Gap of a frustration-free condensate with 5 modes

N bosons with annihilators a, b, c, d, e have the Hamiltonian H/N, where H = B₁†B₁ + B₂†B₂ + B₃†B₃ + B₄†B₄ + B₅†B₅ + B₆†B₆ and
B₁ = ab − b²
B₂ = ac − bc
B₃ = ad − c²
B₄ = ae − be
B₅ = be − cd
B₆ = ce − d²
Bound the least nonzero level Δ as N → ∞.

All bounds are rounded outwards (lower ones down, upper ones up). The percentage width comes from the printed bounds.

H is a sum of positive terms hᵢⱼ, one for each pair of particles. On monomials in the creation operators it acts by differentiation, and is an integer matrix. It conserves n(c) + 2n(d) + 3n(e). Two particles: H = [[1,−2], [−1,2]] on ab,b²; H = [[1,−1], [−1,1]] on ac,bc; H = [[1,−2], [−1,2]] on ad,c²; H = [[1,−1,0], [−1,2,−1], [0,−1,1]] on ae,be,cd; H = [[1,−2], [−1,2]] on ce,d²; and H = 0 on any other pair. So a pair term has norm 3.

Upper bounds. A condensate φ on which every B vanishes has zero energy. Move one boson to an eigenvector of the weighted sum of ∇B∇Bᵀ/|φ|². That state is an eigenstate of H/N up to an error of order 1/√N, so each nonzero eigenvalue x is at least Δ. A search for condensates with low x gave these examples. By amplitudes a:b:c:d:e,
1:0:0:0:0 has [[0,0,0,0,0], [0,1,0,0,0], [0,0,1,0,0], [0,0,0,1,0], [0,0,0,0,1]], x(x − 1)⁴ = 0, so Δ ≤ 1.
0:0:0:0:1 has [[1,−1,0,0,0], [−1,2,0,0,0], [0,0,1,0,0], [0,0,0,0,0], [0,0,0,0,0]], x²(x − 1)(x² − 3x + 1) = 0, so Δ ≤ (3 − √5)/2 ≤ 0.3820.
1:1:0:0:0 has [[1,−1,0,0,0], [−1,1,0,0,0], [0,0,0,0,0], [0,0,0,1,0], [0,0,0,0,1]]/2, x²(2x − 1)²(x − 1) = 0, so Δ ≤ 1/2.
1:1:3:9:27 has [[820,−739,−54,9,0], [−739,1468,−243,−81,27], [−54,−243,846,−465,72], [9,−81,−465,334,−57], [0,27,72,−57,10]]/821, so Δ ≤ 0.4440.
1:1:1:1:1 has [[4,−3,−2,1,0], [−3,4,−1,−1,1], [−2,−1,6,−3,0], [1,−1,−3,6,−3], [0,1,0,−3,2]]/5, x²(x − 1)(25x² − 85x + 68) = 0, so Δ ≤ 1.
1:1:2:4:8 has [[85,−69,−16,4,0], [−69,133,−32,−16,8], [−16,−32,96,−60,12], [4,−16,−60,69,−18], [0,8,12,−18,5]]/86, x²(318028x³ − 1434824x² + 1950867x − 724625) = 0, so Δ ≤ 0.6035.

Lower bounds. H² sums products of pair terms that coincide (≥ 0), share one particle (T) or are disjoint (R ≥ 0). If T + tR ≥ κH for n particles and some fixed t, averaging over the n-subsets of N particles gives T + tR(n − 3)/(N − 3) ≥ κH(N − 2)/(n − 2). For large N the left side is at most H², so Δ ≥ κ/(n − 2). For n = 3, κ is the least generalized eigenvalue away from the zero mode. On the classes of connected states on which H acts:
a²b,ab²,b³: H = [[2,−2,0], [−2,4,−6], [0,−2,6]], T = [[2,−6,12], [−6,20,−42], [4,−14,30]], κ² − 6κ + 1 = 0, κ = 3 − 2√2
a²c,abc,b²c: H = [[2,−1,0], [−2,3,−4], [0,−2,4]], T = [[2,−3,4], [−6,12,−18], [4,−9,14]], 2κ² − 9κ + 3 = 0, κ = (9 − √57)/4
a²d,abd,ac²,b²d,bc²: H = [[2,0,−2,0,0], [0,2,0,−2,−2], [−2,0,4,0,−2], [0,−1,0,2,0], [0,−1,−2,0,4]], T = [[2,0,−6,0,4], [0,2,4,−2,−6], [−6,2,14,0,−12], [0,−1,0,0,2], [4,−3,−12,2,12]], (κ + 2)(κ − 1)(κ² − 4κ − 1) = 0, κ = −2
a²e,abe,acd,b²e,bcd,c³: H = [[2,−1,0,0,0,0], [−2,4,−1,−4,0,0], [0,−1,3,0,−1,−6], [0,−2,0,6,−1,0], [0,0,−1,−2,2,0], [0,0,−1,0,0,6]], T = [[2,−3,0,4,0,0], [−6,16,−4,−28,4,6], [0,−4,10,6,−3,−36], [4,−14,3,28,−5,0], [0,4,−3,−10,3,6], [0,1,−6,0,1,24]], 7κ⁵ − 79κ⁴ + 266κ³ − 247κ² + 42κ − 1 = 0, κ = 0.02841
ace,ad²,bce,bd²,c²d: H = [[3,−2,−2,0,0], [−1,4,0,0,−2], [−2,0,4,−2,−2], [0,0,−1,2,0], [0,−2,−1,0,4]], T = [[8,−8,−9,4,6], [−4,10,4,0,−10], [−9,8,13,−6,−10], [2,0,−3,0,2], [3,−10,−5,2,12]], 7κ⁴ − 44κ³ + 46κ² + 64κ − 64 = 0, κ = −1.141
ade,bde,c²e,cd²: H = [[2,−1,−2,0], [−1,2,0,−2], [−1,0,4,−2], [0,−1,−2,4]], T = [[2,−1,−6,4], [−1,1,6,−6], [−3,3,10,−10], [2,−3,−10,12]], κ³ − 4κ² + κ + 1 = 0, κ = −0.3772
ae²,be²,cde,d³: H = [[2,−2,0,0], [−2,4,−1,0], [0,−2,2,−6], [0,0,−1,6]], T = [[4,−6,1,0], [−6,10,−3,6], [2,−6,7,−30], [0,2,−5,24]], κ³ − 7κ² + 12κ − 2 = 0, κ = 0.1864
ce²,d²e: H = [[2,−2], [−2,2]], T = [[2,−2], [−2,2]], κ = 1
That proves nothing.
For n = 4, t = 1, κ is the least generalized eigenvalue away from the zero mode. On the worst classes of connected states on which H acts:
a³b,a²b²,ab³,b⁴: H = [[3,−2,0,0], [−3,6,−6,0], [0,−4,9,−12], [0,0,−3,12]], T + R = [[6,−12,12,0], [−18,48,−72,72], [12,−48,114,−216], [0,12,−54,144]], (κ − 6)(κ² − 15κ + 6) = 0, κ = (15 − √201)/2
a³d,a²bd,a²c²,ab²d,abc²,b³d,b²c²: H = [[3,0,−2,0,0,0,0], [0,4,0,−2,−2,0,0], [−3,0,6,0,−2,0,0], [0,−2,0,5,0,−6,−2], [0,−2,−4,0,7,0,−6], [0,0,0,−2,0,6,0], [0,0,0,−1,−3,0,8]], T + R = [[6,0,−12,0,4,0,0], [0,12,8,−12,−16,12,16], [−18,4,36,0,−22,0,12], [0,−12,0,28,10,−48,−20], [12,−16,−44,10,62,0,−76], [0,4,0,−16,0,30,4], [0,8,12,−10,−38,6,64]], 7κ⁶ − 158κ⁵ + 1157κ⁴ − 2832κ³ − 510κ² + 5996κ − 1552 = 0, κ = −1.303
the 9 states connected to a³e: κ = 0.3940
the 9 states connected to a²ce: κ = −0.1051
the 8 states connected to a²de: κ = 0.4188
That proves nothing.

Lower bounds on Δ as n grows. Knabe's version uses only the n-particle gap ε and the pair term's norm, and the other columns are κ/(n − 2):
n | largest matrix | gap ε of H ≥ | Knabe (ε − 3)/(n − 2) | t = 0 | t = 1 | t = 100 | seconds
3 | 6 | 0.6791 | none | fails (≈ −2.0) | fails (≈ −2.0) | fails (≈ −2.0) | 0.03
4 | 9 | 1.379 | none | fails (≈ −0.74) | fails (≈ −0.65) | fails (≈ −0.28) | 0.04
5 | 15 | 1.936 | none | fails (≈ −0.34) | fails (≈ −0.20) | 0.192 | 0.08
7 | 29 | 2.583 | none | fails (≈ −0.020) | 0.167 | 0.271 | 0.2
10 | 66 | 3.603 | 0.0753 | 0.149 | 0.296 | 0.296 | 0.4
15 | 178 | 5.38 | 0.183 | 0.171 | 0.320 | 0.320 | 2

So 0.320 ≤ Δ ≤ 0.3820, a width of 16% of the upper bound. A worst state (uncertified) at n = 15, t = 100 has mean composition 4:2:≈0:1:93%, against 0:0:0:0:100% for the best condensate above.